Two-sided bounds for a Dirac particle in a half-screened charge

In the continuum in three dimensions (ħ = c = 1, unit mass), the radial Dirac equations are G′ + κG/r = (1 + E − V)F and F′ − κF/r = (1 − E + V)G, with V = −0.15(1 + e^(−0.05r))/r. The less singular solution is taken at r = 0. Bound the lowest level above −1 for κ = −3 (3d5/2), κ = 2 (3d3/2) and κ = −4 (4f7/2). Errors are relative to the binding energy 1 − E.

Bounds are rounded outwards (lower ones down, upper ones up). Errors come from the printed numbers.

Eliminating F shows that Q = ∫[(G′ + κG/r)²/(1 + E − V) + (1 − E + V)G²] dr vanishes on an eigenfunction. Its denominator is positive for E > −1, as V ≤ 0. Completing the square with any guess y(r) for −F/G gives Q ≥ ∫(1 + y²)(L − E)G² dr, where L = V + (1 − y² + y′ − 2κy/r)/(1 + y²). So E ≥ inf L. Since Q falls as E rises, any G with Q < 0 at a trial energy under 1 puts a level below it (Talman's minimax). Averages are taken in G². From a simple start, and with coefficients from convex optimization, each step adds the term that does best and can be rounded and proved in interval arithmetic, with near ties going to the shorter formula. A few of the others, picked by rank, are compared with it, using unrounded and uncertified optima. The tables give L at a few radii, the lower bound's error, and the time to round and prove it. Errors are measured from the middle of a validated node count's interval.

Take κ = −3 (3d5/2). As V ≥ −0.3/r, E ≥ √(1 − (0.3/3)²) ≥ 0.99498 (209%).
1. With y = 0.051, L = V + (0.997399 + 0.306/r)/1.002601 ≥ 0.99481, tightest at r = ∞.
2. Adding r/(20 + r) removes 99.7% of the error. That gain would be 99.7% as large with 1/(50 + r) and 87% with r/√(4 + r²). With y = 0.058 − 0.03216r/(20 + r), y′ + 6y/r = 0.348/r − 0.06432(70 + 3r)/(20 + r)² and L ≥ 0.9983632, tightest at r ≈ 27 and 75.
3. Adding r/√(2500 + r²) removes 86% of the error. That gain would be 90% as large with r/(400 + r²) and 24% with e^(−0.2r). With y = 0.0505 − 0.0083r/(20 + r) − 0.013723r/√(2500 + r²), y′ + 6y/r = 0.303/r − 0.0166(70 + 3r)/(20 + r)² − 0.027446(8750 + 3r²)/(2500 + r²)^(3/2) and L ≥ 0.9983717, tightest at r ≈ 33 and 110.
4. Adding r e^(−0.05r) removes 82% of the error. That gain would be 98% as large with e^(−0.02r) and 89% with e^(−0.005r). With y = 0.0509 − 0.0116r/(20 + r) − 0.011174r/√(2500 + r²) + 0.0000398r e^(−0.05r), y′ + 6y/r = 0.3054/r − 0.0232(70 + 3r)/(20 + r)² − 0.022348(8750 + 3r²)/(2500 + r²)^(3/2) + 0.00000199(140 − r)e^(−0.05r) and L ≥ 0.99837284, tightest at r ≈ 39 and 75.
A node count gives 0.998373093 < E < 0.998373095.
step | L(20) | L(30) | L(48) | L(72) | L(100) | error | time
1 | 0.99981 | 0.99887 | 0.99776 | 0.99691 | 0.99635 | 219% | 10 ms
2 | 0.9983851 | 0.9983652 | 0.9983705 | 0.9983634 | 0.9983705 | 0.61% | 90 ms
3 | 0.9983751 | 0.9983719 | 0.9983733 | 0.9983735 | 0.9983720 | 0.086% | 0.2 s
4 | 0.99837326 | 0.99837310 | 0.99837294 | 0.99837285 | 0.99837368 | 0.016% | 0.3 s
G = r³ e^(−0.071r) has ⟨V⟩ ≈ −0.00413097 and ⟨0.071²/(1.998387 − V)⟩ ≈ 0.00251733, whose sum is below −0.001613, so E ≤ 0.998387 (0.85%). G = r^2.56 e^(−0.0607r) has ⟨V⟩ ≈ −0.004164922 and ⟨(0.44/r + 0.0607)²/(1.9983745 − V)⟩ ≈ 0.002539389, whose sum is below −0.0016255, so E ≤ 0.9983745 (0.086%). The Schrödinger equation gives about 0.99837681, rest mass included, which these bounds exclude even without the node count.

Take κ = 2 (3d3/2).
1. With y = −1.1 + 1.13r/(2 + r), y′ − 4y/r = 4.4/r − 2.26(3 + 2r)/(2 + r)² and L ≥ 0.99818, tightest at r ≈ 26 and ∞.
2. Adding r/(5 + r) removes 98% of the error. That gain would be 93% as large with r/(400 + r²). With y = −2.133 + 2.9633r/(2 + r) − 0.80432r/(5 + r), y′ − 4y/r = 8.532/r − 5.9266(3 + 2r)/(2 + r)² + 0.80432(15 + 4r)/(5 + r)² and L ≥ 0.9983609, tightest at r ≈ 29 and 68.
3. Adding r/(10000 + r²) removes 39% of the error. That gain would be 85% as large with r/√(2500 + r²). With y = −2.087 + 2.8657r/(2 + r) − 0.75008r/(5 + r) − 0.368r/(10000 + r²), y′ − 4y/r = 8.348/r − 5.7314(3 + 2r)/(2 + r)² + 0.75008(15 + 4r)/(5 + r)² + 1.84(6000 + r²)/(10000 + r²)² and L ≥ 0.9983624, tightest at r ≈ 11, 28 and 62.
A node count gives 0.99836473 < E < 0.99836474.
step | L(10) | L(30) | L(47) | L(72) | L(100) | error | time
1 | 1.00408 | 0.99820 | 0.99830 | 0.99830 | 0.99827 | 11% | 0.1 s
2 | 0.9983696 | 0.9983610 | 0.9983635 | 0.9983611 | 0.9983714 | 0.23% | 0.3 s
3 | 0.9983718 | 0.9983626 | 0.9983634 | 0.9983630 | 0.9983687 | 0.14% | 0.6 s
G = r³ e^(−0.072r) has ⟨V⟩ ≈ −0.00420210 and ⟨(5/r − 0.072)²/(1.99838 − V)⟩ ≈ 0.00258119, whose sum is below −0.00162, so E ≤ 0.99838 (0.93%). G = r^2.55 e^(−0.061r) has ⟨V⟩ ≈ −0.004210709 and ⟨(4.55/r − 0.061)²/(1.9983661 − V)⟩ ≈ 0.002576730, whose sum is below −0.0016339, so E ≤ 0.9983661 (0.083%).

Take κ = −4 (4f7/2). As V ≥ −0.3/r, E ≥ √(1 − (0.3/4)²) ≥ 0.99718 (285%).
1. With y = 0.08 − 0.0626r/(5 + r), y′ + 8y/r = 0.64/r − 0.0626(45 + 8r)/(5 + r)² and L ≥ 0.9992604, tightest at r ≈ 110.
2. Adding r/√(40000 + r²) removes 85% of the error. That gain would be 98% as large with r e^(−0.02r). With y = 0.099 − 0.08452r/(5 + r) + 0.00419r/√(40000 + r²), y′ + 8y/r = 0.792/r − 0.08452(45 + 8r)/(5 + r)² + 0.03352(45000 + r²)/(40000 + r²)^(3/2) and L ≥ 0.99926588, tightest at r ≈ 110.
3. Adding r/(100 + r) removes 42% of the error. That gain would be 96% as large with e^(−0.1r). With y = 0.08 − 0.0602r/(5 + r) + 0.01177r/√(40000 + r²) − 0.015136r/(100 + r), y′ + 8y/r = 0.64/r − 0.0602(45 + 8r)/(5 + r)² + 0.09416(45000 + r²)/(40000 + r²)^(3/2) − 0.060544(225 + 2r)/(100 + r)² and L ≥ 0.99926627, tightest at r ≈ 43, 98 and 200.
A node count gives 0.9992668146 < E < 0.9992668147.
step | L(40) | L(72) | L(110) | L(150) | L(200) | error | time
1 | 0.9992706 | 0.9992698 | 0.9992605 | 0.9992678 | 0.9992831 | 0.87% | 60 ms
2 | 0.99927050 | 0.99926681 | 0.99926589 | 0.99926644 | 0.99926665 | 0.13% | 0.2 s
3 | 0.99926671 | 0.99926702 | 0.99926636 | 0.99926664 | 0.99926628 | 0.074% | 0.3 s
G = r⁴ e^(−0.041r) has ⟨V⟩ ≈ −0.001571598 and ⟨0.041²/(1.9992686 − V)⟩ ≈ 0.000840147, whose sum is below −0.0007314, so E ≤ 0.9992686 (0.24%). G = r^3.52 e^(−0.0361r) has ⟨V⟩ ≈ −0.00157621190 and ⟨(0.48/r + 0.0361)²/(1.999266841 − V)⟩ ≈ 0.00084305191, whose sum is below −0.000733159, so E ≤ 0.999266841 (0.0036%).

Without the node counts, the best bounds above put E(2) − E(−3) between −0.0000121 and −0.0000067, which fixes the sign of this spin–orbit splitting, and E(−4) − E(2) between 0.0009001 and 0.0009045.